Extinction rate of a population with infection, coalescence and triplet annihilation

Each site of an infinite chain is empty (0) or holds a particle (1). Strings of adjacent sites change as follows:
1 → 0 at rate 1
10 → 11 and 01 → 11 at rate 0.75 each
11 → 10 and 11 → 01 at rate 0.25 each
111 → 000 at rate 0.75
Bound the gap α above the empty state: the supremum of the rates at which the mean particle number decays exponentially from every finite start.

Bounds are rounded outwards (lower ones down, upper ones up). The percentage width comes from the printed bounds.

Let [w] count the occurrences of a pattern w, with * for any site, and let a prime denote the expected rate of change. Empty sites can be eliminated, as in [10] = [1] − [11]. Then
[1]′ = 0.5[1] − 2[11] − 2.25[111]
[11]′ = 1.5[1] − 4[11] + 1.5[1*1] − 3.5[111] − 1.5[1111]
[1*1]′ = 1.5[11] − 2[1*1] − 2.75[111] + 1.5[1**1] − [1*11] − [11*1] − 1.5[1111] − 0.75[1*111] − 0.75[111*1]
[111]′ = 1.5[11] + 1.5[1*1] − 7.75[111] + 0.75[1*11] + 0.75[11*1] − 3.5[1111] − 1.5[11111]

Lower bounds. These equations need not close. It is enough to find a combination F, at least a multiple of the particle number, with F′ ≤ −γF in every finite configuration; then α ≥ γ.
- F = [1] has F′ = 0.5[1] − 2[11] − 2.25[111]. On the configurations 1, 11, 101, 111, 1001, 1011, 1101, 1111, −F′/F is −0.50, 0.50, −0.50, 1.58, −0.50, 0.17, 0.17, 2.13. In general −F′ + 0.5F = 2[11] + 2.25[111] ≥ 0, which does not show decay.
- F = 20[1] − 11[11] = 9[1] + 11[01] has F′ = −6.5[1] + 4[11] − 16.5[1*1] − 6.5[111] + 16.5[1111]. On the configurations 1, 11, 101, 111, 1001, 1011, 1101, 1111, −F′/F is 0.33, 0.31, 0.74, 0.91, 0.33, 0.65, 0.65, 0.93. In general −F′ − 0.31F = 0.005[1] + 0.295[010] + 16.5[101] + 6.205[111] + 16.5[0111] ≥ 0, so α ≥ 0.31.
- F = 100[1] − 58[11] − 30[1*1] + 23[111] = 35[1] + 35[01] + 30[001] + 7[011] has F′ = −37[1] + 21.5[11] + 7.5[1*1] − 117.75[111] − 45[1**1] + 47.25[1*11] + 47.25[11*1] + 51.5[1111] + 22.5[1*111] + 22.5[111*1] − 34.5[11111]. On the configurations 1, 11, 101, 111, 1001, 1011, 1101, 1111, −F′/F is 0.37, 0.37, 0.39, 1.01, 0.60, 0.38, 0.38, 0.96. In general −F′ − 0.36F = 0.09[1] + 0.91[010] + 1.56[111] + 1.2[0011] + 2.25[0101] + 66.5[0111] + 45[1001] + 1.05[1010] + 22.5[00111] + 10.5[01111] + 22.5[11100] ≥ 0, so α ≥ 0.36.

Upper bounds. Ending the process once its particles span more than 3 sites only speeds the decay. The shapes 1, 11, 101, 111 then have the generator G = [[−2.5,1.5,0,0], [2.5,−4,0,1.5], [2,0,−5,1.5], [0,2.5,1.5,−6.25]]. The vector f = (41, 46, 30, 29) has −Gf = (33.5, 38, 24.5, 21.25) ≤ 0.827f, so α ≤ 0.827. Widths 2, 4, 6, 9, 12 with f optimized give 1.18, 0.655, 0.549, 0.5137, 0.5076 (the last in 4 s).

An F with F′ ≥ −γF likewise gives α ≤ γ. Linear programs over the patterns up to each length, verified in integers, give:
length | α ≥ | α ≤ | seconds
1 | fails (≈ −0.50) | 3.75 | 0.2
2 | 0.313 | 1.31 | 0.2
3 | 0.370 | 0.966 | 0.2
4 | 0.479 | 0.678 | 0.3
5 | 0.4987 | 0.581 | 0.4
6 | 0.5043 | 0.542 | 0.7
8 | 0.5061 | 0.5158 | 14

So 0.5061 ≤ α ≤ 0.5076, a width of 0.30% of the upper bound. Of the lengths tried, 2 is the first to prove exponential extinction.